A particle in a polyomino of 15 squares

· · A B ·
C D E F ·
G H I J ·
K L M N O

A to O are unit squares. Bound the lowest eigenvalue λ of the continuum −∇² in the lettered region, with ψ = 0 on its walls. Is the five-point finite-difference eigenvalue a bound here?

Bounds are rounded outwards (lower ones down, upper ones up). Gaps and percentages come from the printed bounds.

Enlarging the region lowers λ, so the enclosing 5×4 box gives λ ≥ π²(1/25 + 1/16) ≥ 1.011. Rounding it into a disc of the same area 15 also lowers it (Faber–Krahn), so λ ≥ 2.4048²π/15 ≥ 1.211. Along a wall-to-wall chord of length ℓ, the kinetic energy is at least π²/ℓ² per unit probability. Summed over the axis-parallel chords through a point, 1/ℓ² is 1/25 + 1/16 = 41/400 in M and N; 1/16 + 1/16 = 1/8 in E, F, I and J; 1/25 + 1/9 = 34/225 in K and L; 1/16 + 1/9 = 25/144 in C, D, G and H; 1/16 + 1/4 = 5/16 in A and B; 1/25 + 1 = 26/25 in O. So λ ≥ 41π²/400 ≥ 1.011.

The inscribed 4×3 rectangle CDEFGHIJKLMN gives λ ≤ 25π²/144 ≤ 1.714. A better trial state mixes the normalized ground states of two rectangles, each extended by zero: u₁ on CDEFGHIJKLMN (4×3, level 1.714) and u₂ on ABEFIJMN (2×4, level 3.085). Where they overlap, (∫uᵢuⱼ, ∫∇uᵢ·∇uⱼ) is (0.534, 0.660) for u₁u₂. These are rounded to the safe side, and ψ = 5u₁ + u₂ has ∫ψ² ≥ 31.34 and ∫|∇ψ|² ≤ 52.535, so λ ≤ 1.677.

Hersch's method gives each shared edge its own number p, and adds p∫ψ² over that edge to the energy on one side and −p∫ψ² on the other, which changes nothing in total. Each square then separates into intervals with these Robin coefficients at their ends (∞ at walls), and λ is at least the lowest square's level. The table gives each interval's two coefficients and its ground state, with rounded constants and coordinates measured within the square, and adds up the exact levels, each rounded down.

square | x ends: ground state | y ends: ground state | level ≥
A | (∞, 0.57): sin(1.87x) | (−1.58, ∞): sinh(1.40(1−y)) | 3.486 − 1.956 = 1.530
B | (−0.57, ∞): sin(1.09(1−x)) | (−0.88, ∞): sin(0.593(1−y)) | 1.184 + 0.351 = 1.535
C | (∞, −0.86): sin(0.639x) | (−0.59, ∞): sin(1.06(1−y)) | 0.408 + 1.133 = 1.541
D | (0.86, −0.46): sin(0.0623x + 0.072) | (−0.43, ∞): sin(1.24(1−y)) | 0.003 + 1.527 = 1.530
E | (0.46, 0.6): cos(0.984x − 0.44) | (−0.3, 1.58): sin(0.747(1−y) + 0.44) | 0.969 + 0.558 = 1.527
F | (−0.6, ∞): sin(1.05(1−x)) | (−0.18, 0.88): cos(0.661y + 0.27) | 1.108 + 0.436 = 1.544
G | (∞, −0.86): sin(0.639x) | (0.65, 0.59): cos(1.06y − 0.55) | 0.408 + 1.121 = 1.529
H | (0.86, −0.09): cos(0.739x − 0.86) | (0.65, 0.43): cos(0.990y − 0.58) | 0.546 + 0.980 = 1.526
I | (0.09, 0.67): cos(0.805x − 0.11) | (0.68, 0.3): cos(0.937y − 0.63) | 0.648 + 0.878 = 1.526
J | (−0.67, ∞): sin(0.963(1−x)) | (0.48, 0.18): cos(0.779y − 0.55) | 0.927 + 0.607 = 1.534
K | (∞, −0.81): sin(0.741x) | (∞, −0.65): sin(0.990y) | 0.548 + 0.979 = 1.527
L | (0.81, −0.06): cos(0.746x − 0.83) | (∞, −0.65): sin(0.990y) | 0.556 + 0.979 = 1.535
M | (0.06, 0.69): cos(0.792x − 0.076) | (∞, −0.68): sin(0.949y) | 0.627 + 0.900 = 1.527
N | (−0.69, 2.9): sin(0.346(1−x) + 0.12) | (∞, −0.48): sin(1.19y) | 0.119 + 1.407 = 1.526
O | (−2.9, ∞): sinh(2.88(1−x)) | (∞, ∞): sin(πy) | −8.306 + 9.869 = 1.563

Hence λ ≥ 1.526, set by H, I and N. Subdividing tightens this. Each row below uses the optimal p on its grid for the lower bound, and Rayleigh–Ritz with piecewise biquadratic functions for the upper one. Graded parts grow as 1:3:5:… from both ends.

parts per side | numbers p | functions | lower | upper | gap/upper | time
1 | 21 | 43 | 1.529 | 1.582 | 3.4% | 20 ms
2 equal | 102 | 205 | 1.549 | 1.576 | 1.7% | 40 ms
4 equal | 444 | 889 | 1.561 | 1.573 | 0.76% | 60 ms
8 equal | 1848 | 3697 | 1.5672 | 1.5723 | 0.32% | 0.2 s
8 graded | 1848 | 3697 | 1.5691 | 1.5719 | 0.18% | 0.2 s
16 graded | 7536 | 15073 | 1.57099 | 1.57175 | 0.048% | 1.0 s

The certificate's 1.526 closes 87% of the gap between Faber–Krahn's 1.211 and the upper bound 1.57175.

On a box, the five-point Laplacian always underestimates λ. On this region it gives, in floating point:

spacing | inner points | eigenvalue | verdict
1/2 | 43 | 1.57465 | too high
1/3 | 109 | 1.57808 | too high
1/4 | 205 | 1.57778 | too high
1/6 | 487 | 1.57634 | too high
1/8 | 889 | 1.57528 | too high
1/12 | 2053 | 1.57406 | too high
1/16 | 3697 | 1.57342 | too high
1/24 | 8425 | 1.57278 | too high

So it is not a lower bound here.